Building Bazley's bound for ¹Σ⁺, ³Σ⁺ and ³Π in CLi⁷⁺ at R = 0.6 bohr

Two electrons move in the continuum around fixed nuclei: C and Li are a distance R apart, where R = 0.6. In atomic units Ĥ = h₁ + h₂ + 1/r₁₂, with h = −∇²/2 − 6/r_C − 3/r_Li. Energies omit the nuclear repulsion, 18/0.6 = 30. The point group is C∞v, of whose rotations about the z axis only multiples of 45° are used to sort the states. In each of the sectors ¹Σ⁺ (totally symmetric), ³Σ⁺ and ³Π (transforming like x), the levels are E₀ ≤ E₁ ≤ …, with each multiplet counted once. Which configurations carry the lower bound on E₀?

Bounds are rounded outwards (lower ones down, upper ones up). Gaps and percentages come from the printed numbers.

The states of h below −1.98 are counted by the eigenvalues above 1 of its Birman–Schwinger kernel. Expanding that in 1300 Sturmians, with a bound on the rest, shows that eigenvalue number 31 is at most 0.941, so there are only 30: 10×σ + 6×π + 3×δ + φ. Gaussian orbitals |i⟩ approximate those, and 7×σ + 3×π + δ more, marked °, allow for correlation. Bounds on their residuals prove h ≥ Σ eᵢ|i⟩⟨i| − 1.98(1 − P), where P projects on all 45. These are the main ones used below, with their radius about the centre of charge, their mean inverse distance from each kind of centre (which shows where they sit) and their e:

orbital | √⟨r²⟩ | ⟨1/r_C⟩ | ⟨1/r_Li⟩ | e
1σ | 0.337 | 5.90 | 1.81 | −23.162
2σ | 0.571 | 2.06 | 3.54 | −12.331
1π | 0.748 | 1.73 | 1.42 | −8.307
3σ | 0.991 | 1.66 | 1.00 | −7.248
4σ | 1.1 | 1.22 | 1.30 | −5.001
5σ | 1.4 | 0.94 | 1.20 | −4.898
2π | 1.2 | 1.02 | 1.06 | −4.607
3π | 1.7 | 0.84 | 0.74 | −3.949
6σ | 2.0 | 0.80 | 0.58 | −3.562
8σ | 2.6 | 0.54 | 0.62 | −2.672
6π | 3.0 | 0.49 | 0.45 | −2.296
10σ | 3.4 | 0.47 | 0.37 | −2.117
12σ° | 1.6 | 1.46 | 2.50 | −0.867
7π° | 1.7 | 1.50 | 0.93 | −0.761
13σ° | 1.8 | 1.49 | 1.50 | −0.415
9π° | 0.58 | 3.76 | 1.72 | 6.586
15σ° | 0.55 | 3.37 | 4.09 | 9.988
16σ° | 0.53 | 3.01 | 3.29 | 12.983
17σ° | 0.51 | 9.73 | 1.66 | 16.554

Without repulsion a configuration has its bare energy, the sum of its e. A state with an electron outside P is only known to lie above −23.162 − 1.98 = −25.142, a ceiling on every bound from these orbitals. Bazley's projection restores part of the repulsion: by Cauchy–Schwarz, 1/r₁₂ is at least the operator that is (Q r₁₂ Q)⁻¹ on a set Q of configurations and 0 elsewhere, so that replacement lowers every level. A bound is set either by an eigenvalue of the matrix inside Q or by something left outside. Q starts from the lowest configuration. Each later step adds the lowest one outside if that holds the bound down, and otherwise the one that gains most at that step. The first few give a certificate: with their bare energies D on a diagonal and a rounded matrix M ≥ Q r₁₂ Q, completing squares in D + M⁻¹ − x leaves as many negative ones as there are eigenvalues below x. That is done with the exact M⁻¹ and shown rounded, without terms under 0.0005, and rounding M and x can leave it a little below the table's row for the same configurations. The conclusions use each table's last row, and not these short certificates.

¹Σ⁺ has 17·18/2 (σ⊗σ) + 9·10/2 (π⊗π) + 4·5/2 (δ⊗δ) + 1·2/2 (φ⊗φ) = 209 configurations. From above, 256 correlated Gaussians give −42.7970, which leaves 3.5270 to recover from bare (1σ)².

added to Q | its bare energy | bound set by | E₀ ≥ | recovered
(1σ)² | −23.162 − 23.162 = −46.324 | Q's matrix | −43.634 | 76.3%
1σ 3σ | −23.162 − 7.248 = −30.410 | Q's matrix | −43.568 | 78.1%
1σ 2σ | −23.162 − 12.331 = −35.493 | Q's matrix | −43.507 | 79.9%
1σ 17σ° | −23.162 + 16.554 = −6.608 | Q's matrix | −43.451 | 81.5%
1σ 6σ | −23.162 − 3.562 = −26.724 | Q's matrix | −43.431 | 82.0%
1σ 13σ° | −23.162 − 0.415 = −23.577 | Q's matrix | −43.401 | 82.9%
1σ 10σ | −23.162 − 2.117 = −25.279 | Q's matrix | −43.372 | 83.7%
all 209 |  | Q's matrix | −43.035 | 93.3%

For the first three, with x = −43.517:

rows of M | rows of M⁻¹, to four decimals | diagonal of D + M⁻¹ − x
0.373  −0.093  −0.083 | 2.8251  0.2732  0.3418 | 0.0181
−0.093  0.893  0.055 | 0.2732  1.1522  −0.0634 | 14.2592
−0.083  0.055  0.642 | 0.3418  −0.0634  1.6073 | 9.6313

The quadratic form is about 14.259(v₂ + 0.019v₁ − 0.004v₃)² + 9.631(v₃ + 0.036v₁)² + 0.0007v₁². Outside Q nothing is below 1σ 4σ at −28.163, so E₀ ≥ −43.517, against the table's −43.507.

³Σ⁺ has 17·16/2 (σ⊗σ) + 9·8/2 (π⊗π) + 4·3/2 (δ⊗δ) = 178 configurations. From above, 256 correlated Gaussians give −33.9207, which leaves 1.5723 to recover from bare 1σ 2σ.

added to Q | its bare energy | bound set by | E₀ ≥ | recovered
1σ 2σ | −23.162 − 12.331 = −35.493 | Q's matrix | −34.106 | 88.2%
1σ 5σ | −23.162 − 4.898 = −28.060 | Q's matrix | −34.085 | 89.6%
2σ 3σ | −12.331 − 7.248 = −19.579 | Q's matrix | −34.073 | 90.3%
2σ 15σ° | −12.331 + 9.988 = −2.343 | Q's matrix | −34.063 | 90.9%
1σ 12σ° | −23.162 − 0.867 = −24.029 | Q's matrix | −34.055 | 91.5%
1σ 8σ | −23.162 − 2.672 = −25.834 | Q's matrix | −34.044 | 92.2%
1σ 16σ° | −23.162 + 12.983 = −10.179 | Q's matrix | −34.036 | 92.7%
all 178 |  | Q's matrix | −33.941 | 98.7%

For the first three, with x = −34.076:

rows of M | rows of M⁻¹, to four decimals | diagonal of D + M⁻¹ − x
0.722  −0.128  −0.092 | 1.4207  0.1257  0.1051 | 0.0037
−0.128  1.409  0.045 | 0.1257  0.7217  −0.0176 | 6.7377
−0.092  0.045  1.190 | 0.1051  −0.0176  0.8491 | 15.3461

The quadratic form is about 15.346(v₃ + 0.007v₁ − 0.001v₂)² + 6.738(v₂ + 0.019v₁)² + 0.0006v₁². Outside Q nothing is below 1σ 3σ at −30.410, so E₀ ≥ −34.076, against the table's −34.073.

³Π has 17·9 (σ⊗π) + 9·4 (π⊗δ) + 4·1 (δ⊗φ) = 193 configurations. From above, 256 correlated Gaussians give −29.9818, which leaves 1.4872 to recover from bare 1σ 1π.

added to Q | its bare energy | bound set by | E₀ ≥ | recovered
1σ 1π | −23.162 − 8.307 = −31.469 | Q's matrix | −30.179 | 86.7%
1σ 3π | −23.162 − 3.949 = −27.111 | Q's matrix | −30.144 | 89.1%
1σ 7π° | −23.162 − 0.761 = −23.923 | Q's matrix | −30.132 | 89.9%
1σ 6π | −23.162 − 2.296 = −25.458 | Q's matrix | −30.115 | 91.0%
1σ 9π° | −23.162 + 6.586 = −16.576 | Q's matrix | −30.102 | 91.9%
1π 3σ | −8.307 − 7.248 = −15.555 | Q's matrix | −30.091 | 92.7%
1σ 2π | −23.162 − 4.607 = −27.769 | Q's matrix | −30.082 | 93.3%
all 193 |  | Q's matrix | −30.003 | 98.6%

For the first three, with x = −30.134:

rows of M | rows of M⁻¹, to four decimals | diagonal of D + M⁻¹ − x
0.776  −0.200  −0.078 | 1.3461  0.1812  0.1067 | 0.0111
−0.200  1.605  −0.203 | 0.1812  0.6597  0.1114 | 3.6827
−0.078  −0.203  1.329 | 0.1067  0.1114  0.7757 | 6.9867

The quadratic form is about 6.987(v₃ + 0.015v₁ + 0.016v₂)² + 3.681(v₂ + 0.049v₁)² + 0.0007v₁². Outside Q nothing is below 1σ 2π at −27.769, so E₀ ≥ −30.134, against the table's −30.132.

Taking out of the full Q every configuration with an orbital of one symmetry lowers the bounds by:

orbitals | ¹Σ⁺ | ³Σ⁺ | ³Π
σ | 3.289 (to bare (1σ)²) | 1.552 (to bare 1σ 2σ) | 1.466 (to bare 1σ 1π)
π | 0.101 | 0.014 | 1.466 (to bare 1σ 1π)
δ | 0.001 | under 0.001 | 0.017
φ | under 0.001 | unused | under 0.001

The full bounds took 22 s. In the vector that attains each (uncertified), the slack comes from the projected repulsion and from replacing h by e. Those two parts reach from the unrounded bound up to that vector's own true energy, and so need not add up to the gap to the Gaussians' upper bound. That gap is also given relative to the ionization energy (the ion's ground energy, from a separate trial function, less this level's upper bound: −23.158 + 42.797 = 19.639 for ¹Σ⁺, −23.158 + 33.920 = 10.762 for ³Σ⁺, −23.158 + 29.981 = 6.823 for ³Π).

sector | leading weights | true − projected repulsion | ⟨h₁ + h₂⟩ − bare | gap
¹Σ⁺ | (1σ)² 0.994, 1σ 2σ 0.0029, 1σ 3σ 0.0014 | 3.4277 − 3.1874 = 0.2403 | 0.0118 | 0.2380 (1.2%)
³Σ⁺ | 1σ 2σ 0.997, 1σ 5σ 0.00086, 1σ 4σ 0.00038 | 1.5410 − 1.5284 = 0.0126 | 0.0092 | 0.0203 (0.19%)
³Π | 1σ 1π 0.991, 1σ 3π 0.0052, 1σ 2π 0.0014 | 1.4347 − 1.4180 = 0.0167 | 0.0075 | 0.0212 (0.31%)